Ground-state bootstrap of a soft mode with two components

On the whole of ℝ², with ħ = 1, H = ½(p_x² + p_y²) + V and
  V = −3(x² + y²) + (x² + y²)² + 0.1(x² + y²)³ − 0.5(x³ − 3xy²).
Bound the ground energy E₀ on both sides.

Bounds, including derived ones, are rounded outwards (lower ones down, upper ones up). Widths, growth factors and percentages come from the printed numbers, and keep two significant digits.

Expanded, V = 0.1x⁶ + 0.3x⁴y² + 0.3x²y⁴ + 0.1y⁶ + x⁴ + 2x²y² + y⁴ − 0.5x³ + 1.5xy² − 3x² − 3y². The ground state is invariant under y → −y. The partial derivatives of V are
  V_x = 0.6x⁵ + 1.2x³y² + 0.6xy⁴ + 4x³ + 4xy² − 1.5x² + 1.5y² − 6x
  V_y = 0.6x⁴y + 1.2x²y³ + 0.6y⁵ + 4x²y + 4y³ + 3xy − 6y
Stationarity, ⟨[H, O]⟩ = 0, gives
  O = xp_x: ⟨p_x²⟩ = 0.6⟨x⁶⟩ + 1.2⟨x⁴y²⟩ + 0.6⟨x²y⁴⟩ + 4⟨x⁴⟩ + 4⟨x²y²⟩ − 1.5⟨x³⟩ + 1.5⟨xy²⟩ − 6⟨x²⟩
  O = yp_y: ⟨p_y²⟩ = 0.6⟨x⁴y²⟩ + 1.2⟨x²y⁴⟩ + 0.6⟨y⁶⟩ + 4⟨x²y²⟩ + 4⟨y⁴⟩ + 3⟨xy²⟩ − 6⟨y²⟩
  O = p_x: 0.6⟨x⁵⟩ + 1.2⟨x³y²⟩ + 0.6⟨xy⁴⟩ + 4⟨x³⟩ + 4⟨xy²⟩ − 1.5⟨x²⟩ + 1.5⟨y²⟩ − 6⟨x⟩ = 0
So E₀ = ⟨ε⟩, with ε = 0.4x⁶ + 1.2x⁴y² + 1.2x²y⁴ + 0.4y⁶ + 3x⁴ + 6x²y² + 3y⁴ − 1.25x³ + 3.75xy² − 6x² − 6y².

Every state has ⟨O†O⟩ ≥ 0, and the ground state also has ⟨O†[H, O]⟩ ≥ 0, as O cannot lower its energy. For O = ∂_x + W, with a polynomial W, these are ⟨P⟩ ≥ 0 and ⟨N⟩ ≥ 0, where
  P = xV_x + W² − W_x, N = ½V_xx − 2WV_x + 0.5|∇W|², and likewise in the other variables.

From below:
  O = ∂_x + 0.4x − 0.5x² + 0.5y² + 0.4x³ + 0.4xy²: P₁ = 0.76x⁶ + 1.52x⁴y² + 0.76x²y⁴ − 0.4x⁵ + 0.4xy⁴ + 4.57x⁴ + 3.82x²y² + 0.25y⁴ − 1.9x³ + 1.9xy² − 7.04x² − 0.4y² + x − 0.4
  O = ∂_y + 0.4y + 0.9xy + 0.4x²y + 0.4y³: P₂ = 0.76x⁴y² + 1.52x²y⁴ + 0.76y⁶ + 0.72x³y² + 0.72xy⁴ + 5.13x²y² + 4.32y⁴ + 3.72xy² − 0.4x² − 7.04y² − 0.9x − 0.4
  ε − 0.5P₁ − 0.5P₂ = 0.02x⁶ + 0.06x⁴y² + 0.06x²y⁴ + 0.02y⁶ + 0.2x⁵ − 0.36x³y² − 0.56xy⁴ + 0.715x⁴ + 1.525x²y² + 0.715y⁴ − 0.3x³ + 0.94xy² − 2.28x² − 2.28y² − 0.05x + 0.4
This equals −1.46 + Σ vᵀGv, where the positive pivots of G's Gaussian elimination show that it is a sum of squares:
  v = (xy², x³, y², x², x, 1), G = [0.14046, −0.03895, −0.28135, −0.2831, −0.00791, 0.4526; −0.03895, 0.02, 0.09639, 0.1, −0.008996, −0.156; −0.28135, 0.09639, 0.715, 0.71661, 0.0174, −1.14; −0.2831, 0.1, 0.71661, 0.732992, 0.006, −1.154; −0.00791, −0.008996, 0.0174, 0.006, 0.028, −0.025; 0.4526, −0.156, −1.14, −1.154, −0.025, 1.86], pivots ≈ 0.14, 0.0092, 0.11, 0.013, 0.0062, 0.029
  v = (y³, x²y, xy), G = [0.02, −0.04023, 0.00135; −0.04023, 0.1379, 0.00671; 0.00135, 0.00671, 0.1076], pivots ≈ 0.020, 0.057, 0.11
Hence E₀ ≥ −1.46.

From above:
  O = ∂_x + 2.7x: N₃ = −3.24x⁶ − 6.48x⁴y² − 3.24x²y⁴ − 20.1x⁴ − 19.8x²y² + 0.3y⁴ + 8.1x³ − 8.1xy² + 38.4x² + 2y² − 1.5x + 0.645
  O = ∂_y + 2.7y: N₄ = −3.24x⁴y² − 6.48x²y⁴ − 3.24y⁶ + 0.3x⁴ − 19.8x²y² − 20.1y⁴ − 16.2xy² + 2x² + 38.4y² + 1.5x + 0.645
  −ε − 0.144N₃ − 0.144N₄ = 0.06656x⁶ + 0.19968x⁴y² + 0.19968x²y⁴ + 0.06656y⁶ − 0.1488x⁴ − 0.2976x²y² − 0.1488y⁴ + 0.0836x³ − 0.2508xy² + 0.1824x² + 0.1824y² − 0.18576
This equals −0.2 + Σ vᵀGv:
  v = (xy², x³, x², x, 1), G = [0.17168, 0.05384, −0.059, −0.1518, −0.0054; 0.05384, 0.06656, 0, −0.092, 0.0011; −0.059, 0, 0.0352, 0.0407, −0.0005; −0.1518, −0.092, 0.0407, 0.1834, 0; −0.0054, 0.0011, −0.0005, 0, 0.01424], pivots ≈ 0.17, 0.050, 0.0080, 0.0063, 0.012
  v = (y³, x²y, xy, y), G = [0.06656, 0.014, 0, −0.0744; 0.014, 0.092, 0.059, −0.082; 0, 0.059, 0.17, −0.12; −0.0744, −0.082, −0.12, 0.1824], pivots ≈ 0.067, 0.089, 0.13, 0.0056
Hence E₀ ≤ 0.2.

Give weight 1 to x and y and weight 3 to each momentum. Both conditions, for all O up to a total weight, and stationarity, for products of two such O, form a semidefinite program in the moments. Its least and greatest ⟨H⟩ bound E₀, and its duals are checked exactly. The width between the bounds is relative to the zero-point energy, E₀ − min V ≈ 2.27.

constraints | free moments | lower | upper | width | seconds
⟨V⟩ with position moments only | 15 | −2.8424 | none | — | 0.02
weight 3, without ⟨O†[H, O]⟩ ≥ 0 | 14 | −1.36 | none | — | 0.03
weight 3 (12 operators) | 19 | −1.36 | 0.11 | 0.65 | 0.06
weight 4 (21 operators) | 34 | −0.647 | −0.12 | 0.23 | 0.1
weight 5 (33 operators) | 52 | −0.5831 | −0.33 | 0.11 | 0.3
weight 6 (51 operators) | 70 | −0.573612 | −0.492 | 0.036 | 1
weight 7 (75 operators) | 97 | −0.57356077 | −0.5735506 | 4.5×10⁻⁶ | 3
weight 8 (105 operators) | 130 | −0.57356002 | −0.57356000 | 8.8×10⁻⁹ | 13

Trial states give E₀ ≤ −0.45 (Hartree product) and E₀ ≤ −0.57356001 (44 oscillator states a variable). The bootstrap's upper bound passes the first at weight 6.

With constraints left out at weight 7, each bound's distance from the opposite end of the best interval, [−0.57356002, −0.57356001], grows by the factor in brackets:

restriction | lower | upper
no product of two momenta | −0.573576 (×21) | −0.39 (×19000)
no O above weight 3 mixes variables | −0.586 (×16000) | −0.25 (×34000)
⟨O†[H, O]⟩ ≥ 0 only to weight 6, stationarity kept | −0.5735661 (×8.0) | −0.57300 (×59)
⟨O†O⟩ only to weight 6 | −0.573572 (×16) | −0.57305 (×54)
no O of weight 7 acts on x | −0.573587 (×36) | −0.531 (×4500)

The same constraints bound other means. The further columns are uncertified.

mean of | certified at weight 7 | a loose optimum at weight 3, without ⟨O†[H, O]⟩ ≥ 0 | Hartree product state
x | [−0.00002, 0.00002] | 0 within 10⁻⁴ | −0.21
x² | [0.50729, 0.50730] | 0.72 | 0.43
y² | [0.50728, 0.50730] | 0.72 | 0.51
x²y² | [0.19528, 0.19529] | 0.27 | 0.22
x⁴ | [0.58584, 0.58586] | 0.80 | 0.41
p_x² | [0.75902, 0.75904] | 0.82 | 0.80

O = y − 0.2xy − 0.13x²y − 0.13y³ has zero mean, ⟨O[H, O]⟩ ≤ 0.3145 and ⟨O²⟩ ≥ 0.36, so E₁ − E₀ ≤ 0.874 (diagonalization gives 0.851). A Gaussian with variances 0.37 and 0.37 gives E₀ ≤ −0.205, above the best upper bound by 16% of the zero-point energy. The harmonic approximation min V + ½Σω, with min V ≈ −2.842 and ω ≈ 2.38, 4.12, gives 0.408, which is provably too high.